Bounds on Li₂H₂⁶⁺ (line, R = 2 bohr) carried over from other molecules

Two electrons move in the continuum around fixed nuclei: Li(1), Li(2), H(1) and H(2) lie on a line in that order, with spacing R, where R = 2. In atomic units Ĥ = h₁ + h₂ + 1/r₁₂, with h = −∇²/2 − 3/r_Li(1) − 3/r_Li(2) − 1/r_H(1) − 1/r_H(2). Energies omit the nuclear repulsion, 1/2 + 3/2 + 9/2 + 2·3/4 + 3/6 = 8.5. The point group is C∞v, of whose rotations about the z axis only multiples of 45° are used to sort the states. How well do certified results for other charges and sizes bound the energy E of its lowest singlet and triplet, with no new integral?

Bounds are rounded outwards (lower ones down, upper ones up), with L/κ and its weighted sum rounded down. Percentages come from the printed numbers.

Let another molecule have the certified lower bound L, and fit on some of these centres when enlarged κ times. Scaling gives κT − ΣZ/r + 1/r₁₂ ≥ L/κ with its charges Z, where T is the kinetic energy. From a library of solved molecules of comparable charge and size, a linear program picks some, with weights w that use no more repulsion than Ĥ has (Σw ≤ 1), and leave a share t = 1 − Σwκ ≥ 0 of T. If charges totalling z are still missing, they and tT are bounded like a hydrogenic atom, which costs z²/t for singlets and 5z²/(8t) for triplets. Then E is at least Σ wL/κ less that cost. Each row names a molecule, its charges and the centres that it is put on, and κ is the first two centres' distance here over that in the molecule (rounded up if irrational).

singlets of diatomics | L | κ | Z at Li(1) | Z at Li(2) | Z at H(1) | Z at H(2) | L/κ | w
Li₂⁴⁺ (3, 3) on Li(1), Li(2) | −10.670 | 2/3 = 2/3 | 3 | 3 | 0 | 0 | −16.005 | 0.5
C₂¹⁰⁺ (6, 6) on Li(1), Li(2) | −44.857 | 2/1.25 = 1.6 | 6 | 6 | 0 | 0 | −28.036 | 0.25
C₂¹⁰⁺ (6, 6) on H(1), H(2) | −44.857 | 2/1.25 = 1.6 | 0 | 0 | 6 | 6 | −28.036 | 1/6
weighted sum |  | 1 | 3 | 3 | 1 | 1 | −19.6842 | 11/12

No charge is missing, so E ≥ −19.6842.

singlets of up to three centres | L | κ | Z at Li(1) | Z at Li(2) | Z at H(1) | Z at H(2) | L/κ | w
BeLiH⁶⁺ (3, 1, 4) on Li(1), Li(2), H(2) | −16.666 | 2/1 = 2 | 3 | 1 | 0 | 4 | −8.333 | 0.04
LiHe₂⁵⁺ (3, 2, 2) on Li(1), Li(2), H(1) | −10.387 | 2/2 = 1 | 3 | 2 | 2 | 0 | −10.387 | 0.2
LiHe₂⁵⁺ (3, 2, 2) on H(2), H(1), Li(2) | −10.387 | 2/2 = 1 | 0 | 2 | 2 | 3 | −10.387 | 0.24
BeLi⁵⁺ (4, 3) on Li(1), Li(2) | −16.063 | 2/2.5 = 0.8 | 4 | 3 | 0 | 0 | −20.079 | 0.2
B₂⁸⁺ (5, 5) on Li(1), Li(2) | −29.508 | 2/2 = 1 | 5 | 5 | 0 | 0 | −29.508 | 0.296
B₂⁸⁺ (5, 5) on H(1), H(2) | −29.508 | 2/2 = 1 | 0 | 0 | 5 | 5 | −29.508 | 0.024
weighted sum |  | 1 | 3 | 3 | 1 | 1 | −18.3620 | 1

No charge is missing, so E ≥ −18.3620.

singlets of up to four centres | L | κ | Z at Li(1) | Z at Li(2) | Z at H(1) | Z at H(2) | L/κ | w
Li₂H⁵⁺ (3, 3, 1) on Li(1), Li(2), H(1) | −12.286 | 2/2 = 1 | 3 | 3 | 1 | 0 | −12.286 | 0.2
He₃H⁵⁺ (2, 2, 1, 2) on Li(1), Li(2), H(1), H(2) | −6.536 | 2/2.5 = 0.8 | 2 | 2 | 1 | 2 | −8.170 | 0.4
He₃H⁵⁺ (2, 2, 2, 1) on Li(1), Li(2), H(1), H(2) | −7.055 | 2/2.5 = 0.8 | 2 | 2 | 2 | 1 | −8.819 | 0.2
C₂¹⁰⁺ (6, 6) on Li(1), Li(2) | −44.857 | 2/1.25 = 1.6 | 6 | 6 | 0 | 0 | −28.036 | 0.2
weighted sum |  | 1 | 3 | 3 | 1 | 1 | −13.0962 | 1

No charge is missing, so E ≥ −13.0962. From above, the library's best singlet trial function for this shape, that of He₂H₂⁴⁺ (2, 2, 1, 1) on Li(1), Li(2), H(1), H(2), with κ = 0.8, has T ≤ 3.762, 1/r₁₂ ≤ 0.450 and Σ1/r ≥ 2.285 at Li(1), 2.431 at Li(2), 0.614 at H(1) and 0.337 at H(2), so E ≤ 3.762/0.8² + (0.450 − 3·2.285 − 3·2.431 − 0.614 − 0.337)/0.8 ≤ −12.433.

triplets of diatomics | L | κ | Z at Li(1) | Z at Li(2) | Z at H(1) | Z at H(2) | L/κ | w
Li₂⁴⁺ (3, 3) on Li(1), Li(2) | −10.670 | 2/3 = 2/3 | 3 | 3 | 0 | 0 | −16.005 | 0.5
C₂¹⁰⁺ (6, 6) on Li(1), Li(2) | −44.837 | 2/1.25 = 1.6 | 6 | 6 | 0 | 0 | −28.024 | 0.25
C₂¹⁰⁺ (6, 6) on H(1), H(2) | −44.837 | 2/1.25 = 1.6 | 0 | 0 | 6 | 6 | −28.024 | 1/6
weighted sum |  | 1 | 3 | 3 | 1 | 1 | −19.6792 | 11/12

No charge is missing, so E ≥ −19.6792.

triplets of up to three centres | L | κ | Z at Li(1) | Z at Li(2) | Z at H(1) | Z at H(2) | L/κ | w
BeHeH⁵⁺ (4, 1, 2) on H(2), H(1), Li(2) | −12.305 | 2/2 = 1 | 0 | 2 | 1 | 4 | −12.305 | 0.2
Be₃¹⁰⁺ (4, 4, 4) on Li(1), Li(2), H(1) | −26.610 | 2/1.25 = 1.6 | 4 | 4 | 4 | 0 | −16.632 | 0.15
Be₃¹⁰⁺ (4, 4, 4) on Li(2), H(1), H(2) | −26.610 | 2/1.25 = 1.6 | 0 | 4 | 4 | 4 | −16.632 | 0.05
BeLi⁵⁺ (4, 3) on Li(1), Li(2) | −14.909 | 2/2.5 = 0.8 | 4 | 3 | 0 | 0 | −18.637 | 0.6
weighted sum |  | 1 | 3 | 3 | 1 | 1 | −16.9696 | 1

No charge is missing, so E ≥ −16.9696.

triplets of up to four centres | L | κ | Z at Li(1) | Z at Li(2) | Z at H(1) | Z at H(2) | L/κ | w
Be₂H⁷⁺ (4, 4, 1) on Li(1), Li(2), H(1) | −21.682 | 2/1.5 = 4/3 | 4 | 4 | 1 | 0 | −16.262 | 3/52
Be₃¹⁰⁺ (4, 4, 4) on Li(1), Li(2), H(1) | −26.610 | 2/1.25 = 1.6 | 4 | 4 | 4 | 0 | −16.632 | 1/26
He₃H⁵⁺ (2, 2, 1, 2) on Li(1), Li(2), H(1), H(2) | −6.503 | 2/2.5 = 0.8 | 2 | 2 | 1 | 2 | −8.129 | 11/52
LiHeH₂⁵⁺ (2, 3, 1, 1) on Li(1), Li(2), H(1), H(2) | −9.050 | 2/2.5 = 0.8 | 2 | 3 | 1 | 1 | −11.313 | 3/13
LiHeH₂⁵⁺ (3, 2, 1, 1) on Li(1), Li(2), H(1), H(2) | −9.036 | 2/2.5 = 0.8 | 3 | 2 | 1 | 1 | −11.295 | 9/26
NC¹¹⁺ (7, 6) on Li(2), Li(1) | −54.574 | 2/1 = 2 | 6 | 7 | 0 | 0 | −27.287 | 3/26
weighted sum |  | 1 | 3 | 3 | 1 | 1 | −12.9665 | 1

No charge is missing, so E ≥ −12.9665. From above, the library's best triplet trial function for this shape, that of He₂H₂⁴⁺ (2, 2, 1, 1) on Li(1), Li(2), H(1), H(2), with κ = 0.8, has T ≤ 4.044, 1/r₁₂ ≤ 0.401 and Σ1/r ≥ 2.401 at Li(1), 2.413 at Li(2), 0.610 at H(1) and 0.336 at H(2), so E ≤ 4.044/0.8² + (0.401 − 3·2.401 − 3·2.413 − 0.610 − 0.336)/0.8 ≤ −12.415.

Solving this system directly shows the losses. In brackets is each bound's distance from the direct upper bound, relative to the ionization energy (the ion's ground energy, from a separate trial function, less this level's upper bound: −6.778 + 12.703 = 5.925 for ¹Σ⁺, −6.778 + 12.672 = 5.894 for ³Σ⁺):

spin | direct enclosure | direct, without electron repulsion | carried lower bounds | carried upper bound
singlet | [−12.7033384, −12.7032684] | −13.568 (15%) | −19.6842 (118%), −18.3620 (96%), −13.0962 (6.6%) | −12.433 (4.6%)
triplet | [−12.67227906, −12.67227032] | −13.195 (8.9%) | −19.6792 (119%), −16.9696 (73%), −12.9665 (5.0%) | −12.415 (4.4%)